Free energy of the spin-½ Heisenberg antiferromagnet in a field on the kagome lattice at T = 5

The infinite kagome lattice has sites A, B and C in each cell (x,y). The bonds are A–B, A–B(−1,0), A–C, A–C(0,−1), B–C, B–C(1,−1) and their translates, where a bare letter means cell 0. Each site has Pauli matrices σ = (X, Y, Z), and H is the sum of σᵢ·σⱼ over bonds and −2 Zᵢ over sites. Bound f = −T ln tr e^(−H/T) per site.

Bounds are rounded outwards (lower ones down, upper ones up). Gaps and their scale Δ come from the printed numbers, and Δ is rounded up.

Cover the lattice with copies of a tile of N sites. The product of their Gibbs states gives Nf ≤ −T ln tr e^(−H_tile/T) + ⟨cut bonds⟩ (Gibbs–Bogoliubov). For a lower bound, put bonds related by H's symmetries in one class, and divide each coupling in the tile by the share of its class that the tiles keep. H is then the mean of that tiling's symmetric images, and as f is concave in H, Nf is at least the scaled tile's free energy.

The tile 1 = A, 2 = B, 3 = C has these levels, with Sᶻ = ΣZᵢ/2.
total spin 1/2: −3 (×2)
total spin 3/2: 3
These are without the field, which adds −4 Sᶻ.
The trace is 2e^(1) + e^(3/5) + 2e^(1/5) + e^(−1/5) + e^(−1) + e^(−9/5) ≈ 11.053, and the cut bonds add 0.1932, so f ≤ −3.9401. Scaling 1–2, 1–3, 2–3 by 2 makes the trace 2e^(8/5) + 2e^(4/5) + 1 + e^(−4/5) + e^(−8/5) + e^(−12/5) ≈ 16.099, so f ≥ −4.6313.

The tile 1 = A(0,−1), 2 = B(0,−1), 3 = C(0,−1), 4 = A, 5 = B, 6 = C, repeated by (1,0) and (0,2), has these levels.
total spin 0: −9, −1 − 4√2, −5 (×2), −1 + 4√2
total spin 1: the characteristic polynomial has the factor E³ + E² − 33E − 1, and the levels are −7 (×2), −6.252, −5, −1 (×2), −0.030, 1, 5.283
total spin 2: 2 − √17, 1 (×3), 2 + √17
total spin 3: 7
These are without the field, which adds −4 Sᶻ.
With them unrounded, the trace is 2e^(11/5) + e^(2.05) + e^(2.02) + 2e^(9/5) + 5e^(7/5) + … ≈ 127.96, and the cut bonds add 0.3115, so f ≤ −3.9911. Scaling 1–2, 1–3, 2–3, 3–4, 4–5, 4–6, 5–6 by 12/7 makes the trace 2e^(16/5) + e^(3.09) + e^(2.94) + e^(2.51) + 2e^(12/5) + … ≈ 233.0, so f ≥ −4.5426.

These are the bounds from the most compact tiles found, with times that leave out that search.
N | bonds kept | f ≥ | f ≤ | time
3 | 3 of 6 | −4.6313 | −3.9401 | 0.03 s
6 | 7 of 12 | −4.5426 | −3.9911 | 0.04 s
9 | 12 of 18 | −4.4262 | −4.0242 | 0.1 s
12 | 18 of 24 | −4.3584 | −4.0651 | 4 s

Now order the sites by y, then x, then letter. Give each a shield, a few earlier sites, and let h be its bonds to earlier sites plus its field. By strong subadditivity, f is at least the mean over sites of ⟨h⟩ − T[S(site and shield) − S(shield)]. Each term alone is at least −T ln λmax(R), where R is e^(−h/T) traced over the site.
A has the earlier neighbours B(−1,0), C(0,−1), and R has eigenvalues 2.162, 2.189, 2.549, 2.929. Its shield then grows by C(1,−1), C(−1,0), C(2,−1).
B has the earlier neighbours A, C(1,−1), and R has eigenvalues 2.162, 2.189, 2.549, 2.929. Its shield then grows by C(2,−1), C(−1,0), C(3,−1).
C has the earlier neighbours B, A, and R has eigenvalues 2.162, 2.189, 2.549, 2.929. Its shield then grows by C(−1,0), C(2,−1), C(−2,0).
So −(5/3) ln(2.929 × 2.929 × 2.929) gives f ≥ −5.38. The Markov entropy decomposition instead minimizes that mean over density matrices that agree wherever their images under H's symmetries overlap, with shields grown to k sites. Its gap to the best tiling's f ≤ −4.0651 is given relative to Δ = 0.753, the most that the best lower bound lets f lie below −T ln 2.
k | unknown averages | f ≥ | gap/Δ | time
2 | 10 | −4.2542 | 25% | 0.2 s
3 | 58 | −4.2204 | 21% | 0.3 s
4 | 289 | −4.2184 | 20% | 1 s
5 | 1265 | −4.2184 | 20% | 6 s

These are some uncertified averages in the density matrices that attain those bounds, with a dash where none of them holds the sites.
average | k = 2 | k = 3 | k = 5
⟨XX⟩ on A, B | −0.180 | −0.171 | −0.170
⟨ZZ⟩ on A, B | −0.140 | −0.131 | −0.130
⟨Z⟩ on A | 0.187 | 0.188 | 0.189
⟨ZZ⟩ on A, C(1,−1) | 0.353 | 0.059 | 0.059
⟨ZZ⟩ on B(−1,0), C(1,−1) | – | 0.028 | 0.033
⟨ZZ⟩ on C(0,−1), C(1,−1) | – | 0.029 | 0.029
⟨ZZ⟩ on A, C(2,−1) | – | 0.065 | 0.036

For comparison, the high-temperature series −T ln 2 − 5T⁻¹ + 8T⁻² − (37/6)T⁻³ is no bound. It is set beside the bounds on f here.
T | k = 3 ≥ | tiles ≤ | series
20 | −14.095 | −14.056 | −14.094
10 | −7.362 | −7.285 | −7.358
5 | −4.221 | −4.065 | −4.195
5/2 | −2.943 | −2.628 | −2.848
5/4 | −2.581 | −2.020 | −2.904